CH₃ torsion in methyl glyoxylate: the A–E splitting

The CH₃ group of methyl glyoxylate (SMILES COC(=O)C=O), with the dihedrals O(terminal)–C–C–O near 180° and O–C–O–C near 0°, turns about its C–O bond. In cm⁻¹, on 2π-periodic functions,

H = −5.43 d²/dφ² + V, V = 412(1 − cos 3φ)/2 + 14(1 − cos 6φ)/2.

V was fitted to MP2/def2-TZVP energies along a relaxed scan, and F = 5.43 comes from the reduced moment of inertia; the rounded numbers define H.

H mixes the waves exp(imφ) only within a class of m modulo 3. Let E_A and E_E be the lowest levels for m ≡ 0 and m ≡ 1, and bound δ = E_E − E_A. All claims are about this model, not about experiment.

Bounds, including derived ones, are rounded outwards (lower ones down, upper ones up). Widths, ratios and the difference of two Ritz values come from the printed numbers.

With c = cos 3φ, V = 220 − 206c − 14c² ≥ 0. The positive function exp(bc) has local energy Hψ/ψ = V + 48.87(bc − b²(1 − c²)). At b = 1.4 that is 124.2148 − 137.582c + 81.7852c², least at c = 0.841, so by Barta's inequality both levels are at least 66.35.

In plane waves the diagonal is 5.43m² + 213, and m is coupled to m ± 3 by −103 and to m ± 6 by −3.5. For E_E keep the 5 waves m = −5, −2, 1, 4, 7, whose diagonal entries are 348.75, 234.72, 218.43, 299.88, 479.07. The lowest eigenvector of this block is about (0.228, 0.587, 0.680, 0.363, 0.098), and gives E_E ≤ 73.09.

Since V ≥ 0 and E_E ≤ 73.1, on the omitted waves H − E_E is at least the diagonal matrix 5.43m² − 73.1, which is 274.42 at m = −8, 469.9 at m = 10, 583.93 at m = −11 and 844.57 at m = 13, and larger beyond. Eliminating them (a Schur complement) therefore takes at most Σₘ H_am H_mb/(5.43m² − 73.1) from the block, as a matrix in a and b. The corners lose 103²/274.42 + 3.5²/583.93 = 38.681 at m = −5 and 103²/469.9 + 3.5²/844.57 = 22.592 at m = 7; the off-diagonal entries beside them lose 1.31 and 0.767, and the diagonal loses 0.0446 at m = −2 and 0.0261 at m = 4. With 70.04 subtracted from its diagonal, the lowered block has the positive pivots 240.0, 119.3, 56.77, 31.53, 0.36. So E_E ≥ 70.04.

Keeping more waves of least |m| in each class gives:

waves | E_A | E_E | δ | width/final δ | time
1 | ≤ 213.0 | ≤ 218.5 | no bound | – | 1 ms
3 | [33, 89] | [−57, 92] | [−146, 59] | 24000 | 7 ms
5 | [70.70, 72.52] | [70.04, 73.09] | [−2.5, 2.4] | 580 | 20 ms
7 | [71.365, 71.408] | [71.361, 71.447] | [−0.05, 0.09] | 17 | 30 ms
9 | [71.37473, 71.37528] | [71.3830, 71.3844] | [0.0077, 0.0097] | 0.24 | 40 ms
11 | [71.3748199, 71.3748239] | [71.383286, 71.383298] | [0.008462, 0.008479] | 0.0020 | 70 ms
13 | [71.374820412, 71.374820431] | [71.383288040, 71.383288098] | [0.008467609, 0.008467686] | 9.1×10⁻⁶ | 80 ms

With 1 wave the omitted floor, 48.87 at |m| = 3, is not above the rounded upper bound 213, so E_A has no Schur bound. Barta's bound misses E_A by 5.0, or 590 times δ, and the Schur bound overtakes it with 5 waves. The two levels' brackets separate with 9 waves. The difference of two Ritz values is no bound: with 7 waves it is 0.039. For methyl glyoxylate the splitting is 253.85 to 253.86 MHz, 0.00156 of the free rotor's value 5.43 cm⁻¹.

Changing one thing at a time:

change | waves | E_A | δ | lower end/0.008467609
CD₃ (F = 2.84) | 17 | [52.484, 52.485] | [7.911×10⁻⁵, 7.912×10⁻⁵] | 0.00934
CT₃ (F = 1.97) | 19 | [44.022, 44.023] | [2.715×10⁻⁶, 2.716×10⁻⁶] | 0.000321
cos 6φ term dropped | 13 | [67.734, 67.735] | [0.00962821, 0.00962823] | 1.14
coefficient 412 lowered to 350 | 13 | [66.009, 66.010] | [0.01842, 0.01843] | 2.18
coefficient 412 raised to 470 | 13 | [76.050, 76.051] | [0.004273, 0.004274] | 0.505

Without the term in cos 6φ H is Mathieu's operator with q = 412/48.87 ≈ 8.43053. The deep-well formula 293.22·√(2/π)·q^(3/4)·exp(−4√q) gives 0.01046, which is 1.09 times the certified 0.00962821.

Gaps and ratios use the printed bounds unless stated. Intermediate decimals and uncertified values are each rounded from full precision. The final splitting is the row with 13 waves.